Casimir bounds for a Heisenberg magnet on a sawtooth ring of three triangles

Site i has spin sᵢ and spin vector Sᵢ (ħ = 1). Enclose the lowest eigenvalue E₀ of
  (a) H = S₁·S₂ + 5S₁·S₃ + 5S₁·S₅ + S₁·S₆ + S₂·S₃ + S₃·S₄ + 5S₃·S₅ + S₄·S₅ + S₅·S₆, with all spins 1/2
  (b) H = 3S₁·S₂ + 4S₁·S₃ + 4S₁·S₅ + 3S₁·S₆ + 3S₂·S₃ + 3S₃·S₄ + 4S₃·S₅ + 3S₄·S₅ + 3S₅·S₆, with all spins 1/2
  (c) H = 2S₁·S₂ + S₁·S₃ + S₁·S₅ + 2S₁·S₆ + 2S₂·S₃ + 2S₃·S₄ + S₃·S₅ + 2S₄·S₅ + 2S₅·S₆, with all spins 1/2

(a) Giving each term its own lowest eigenvalue, E₀ ≥ −63/4. Larger blocks can do better, and the addition of angular momenta solves some of them.

If the spins of two groups of sites add up to p ≥ q, the scalar product of their spin vectors is at least −q(p + 1). Allowing stars (a site with some of its neighbours), write H as the sum of the left sides in
  (3/2)S₁·(S₃ + S₅) ≥ −(3/2)·(1/2)·2 = −3/2
  S₁·(S₂ + S₃ + S₅ + S₆) ≥ −(1/2)·3 = −3/2
  (3/2)S₃·(S₁ + S₅) ≥ −3/2
  S₃·(S₁ + S₂ + S₄ + S₅) ≥ −3/2
  (3/2)S₅·(S₁ + S₃) ≥ −3/2
  S₅·(S₁ + S₃ + S₄ + S₆) ≥ −3/2
The shared terms add up: 3/2 + 1 + 3/2 + 1 = 5 for S₁·S₃, S₁·S₅, S₃·S₅. So E₀ ≥ −9.

Over all pairs of a group with total spin S, Σ Sᵢ·Sⱼ = [S(S+1) − Σ sᵢ(sᵢ+1)]/2. Allowing fully connected groups, write H as the sum of the left sides in
  S₁·S₂ + S₁·S₃ + S₂·S₃ ≥ (3/4 − 3·(3/4))/2 = −3/4
  4[S₁·S₃ + S₁·S₅ + S₃·S₅] ≥ 4(3/4 − 3·(3/4))/2 = −3
  S₁·S₅ + S₁·S₆ + S₅·S₆ ≥ −3/4
  S₃·S₄ + S₃·S₅ + S₄·S₅ ≥ −3/4
Here 1 + 4 = 5 for S₁·S₃; 4 + 1 = 5 for S₁·S₅, S₃·S₅. So E₀ ≥ −21/4 = −5.25.

For an upper bound, take a − b, where a = (1,2)(3,5)(4,6), b = (1,3)(2,6)(4,5) are products of singlets (↑↓ − ↓↑)/√2. Between two of them, Sᵢ·Sⱼ is −3/4 or 3/4 times the overlap if their bonds link i to j in an odd or even number of steps, and otherwise 0. So
  ⟨a|H|a⟩ = (3/4)(−1 − 5) = −9/2
  ⟨a|b⟩ = 1/4, ⟨a|H|b⟩ = (3/16)(−1 − 5 + 5 + 1 + 1 + 1 − 5 − 1 + 1) = −9/16
  ⟨b|H|b⟩ = (3/4)(−5 − 1) = −9/2
and ⟨H⟩ = [−9/2 − 2·(−9/16) − 9/2]/[1 − 2·(1/4) + 1] = −21/4 = −5.25. The bounds meet, so E₀ = −21/4 = −5.25.

(b) Term by term, E₀ ≥ −45/2.

Allowing stars, write H as the sum of the left sides in
  2S₁·(S₂ + S₃ + S₅ + S₆) ≥ −2·(1/2)·3 = −3
  S₂·(S₁ + S₃) ≥ −(1/2)·2 = −1
  2S₃·(S₁ + S₂ + S₄ + S₅) ≥ −3
  S₄·(S₃ + S₅) ≥ −1
  2S₅·(S₁ + S₃ + S₄ + S₆) ≥ −3
  S₆·(S₁ + S₅) ≥ −1
Here 2 + 1 = 3 for S₁·S₂, S₁·S₆, S₃·S₄, S₅·S₆; 2 + 2 = 4 for S₁·S₃, S₁·S₅, S₃·S₅; 1 + 2 = 3 for S₂·S₃, S₄·S₅. So E₀ ≥ −12.

Allowing fully connected groups, write H as the sum of the left sides in
  3[S₁·S₂ + S₁·S₃ + S₂·S₃] ≥ 3(3/4 − 3·(3/4))/2 = −9/4
  S₁·S₃ + S₁·S₅ + S₃·S₅ ≥ −3/4
  3[S₁·S₅ + S₁·S₆ + S₅·S₆] ≥ −9/4
  3[S₃·S₄ + S₃·S₅ + S₄·S₅] ≥ −9/4
Here 3 + 1 = 4 for S₁·S₃; 1 + 3 = 4 for S₁·S₅, S₃·S₅. So E₀ ≥ −15/2 = −7.5.

For an upper bound, take a − b, where a = (1,2)(3,4)(5,6), b = (1,6)(2,3)(4,5). So
  ⟨a|H|a⟩ = (3/4)(−3 − 3 − 3) = −27/4
  ⟨a|b⟩ = 1/4, ⟨a|H|b⟩ = (3/16)(−3 + 4 + 4 − 3 − 3 − 3 + 4 − 3 − 3) = −9/8
  ⟨b|H|b⟩ = (3/4)(−3 − 3 − 3) = −27/4
and ⟨H⟩ = [−27/4 − 2·(−9/8) − 27/4]/[1 − 2·(1/4) + 1] = −15/2 = −7.5. The bounds meet, so E₀ = −15/2 = −7.5.

(c) Term by term, E₀ ≥ −45/4.

Allowing stars, write H as the sum of the left sides in
  (1/2)S₁·(S₂ + S₃ + S₅ + S₆) ≥ −(1/2)·(1/2)·3 = −3/4
  (3/2)S₂·(S₁ + S₃) ≥ −(3/2)·(1/2)·2 = −3/2
  (1/2)S₃·(S₁ + S₂ + S₄ + S₅) ≥ −3/4
  (3/2)S₄·(S₃ + S₅) ≥ −3/2
  (1/2)S₅·(S₁ + S₃ + S₄ + S₆) ≥ −3/4
  (3/2)S₆·(S₁ + S₅) ≥ −3/2
Here 1/2 + 3/2 = 2 for S₁·S₂, S₁·S₆, S₃·S₄, S₅·S₆; 1/2 + 1/2 = 1 for S₁·S₃, S₁·S₅, S₃·S₅; 3/2 + 1/2 = 2 for S₂·S₃, S₄·S₅. So E₀ ≥ −27/4 = −6.75.

Allowing fully connected groups, write H as the sum of the left sides in
  S₁·(S₂ + S₆) ≥ −1
  S₃·(S₂ + S₄) ≥ −1
  S₅·(S₄ + S₆) ≥ −1
  S₁·S₂ + S₁·S₃ + S₂·S₃ ≥ −3/4
  S₁·S₅ + S₁·S₆ + S₅·S₆ ≥ −3/4
  S₃·S₄ + S₃·S₅ + S₄·S₅ ≥ −3/4
Here 1 + 1 = 2 for S₁·S₂, S₁·S₆, S₂·S₃, S₃·S₄, S₄·S₅, S₅·S₆. So E₀ ≥ −21/4 = −5.25. Allowing bipartite blocks (two groups with every bond between them) gains nothing.

For an upper bound, take a + b, where a = (1,2)(3,4)(5,6), b = (1,6)(2,3)(4,5). So
  ⟨a|H|a⟩ = (3/4)(−2 − 2 − 2) = −9/2
  ⟨a|b⟩ = 1/4, ⟨a|H|b⟩ = (3/16)(−2 + 1 + 1 − 2 − 2 − 2 + 1 − 2 − 2) = −27/16
  ⟨b|H|b⟩ = (3/4)(−2 − 2 − 2) = −9/2
and ⟨H⟩ = [−9/2 + 2·(−27/16) − 9/2]/[1 + 2·(1/4) + 1] = −4.95.

Hence −5.25 ≤ E₀ ≤ −4.95, a gap of 6.1% of the trial energy's depth below the spectrum's mean (at 0). Numerically (uncertified) E₀ ≈ −5.0104, so the lower bound has 80% of the slack.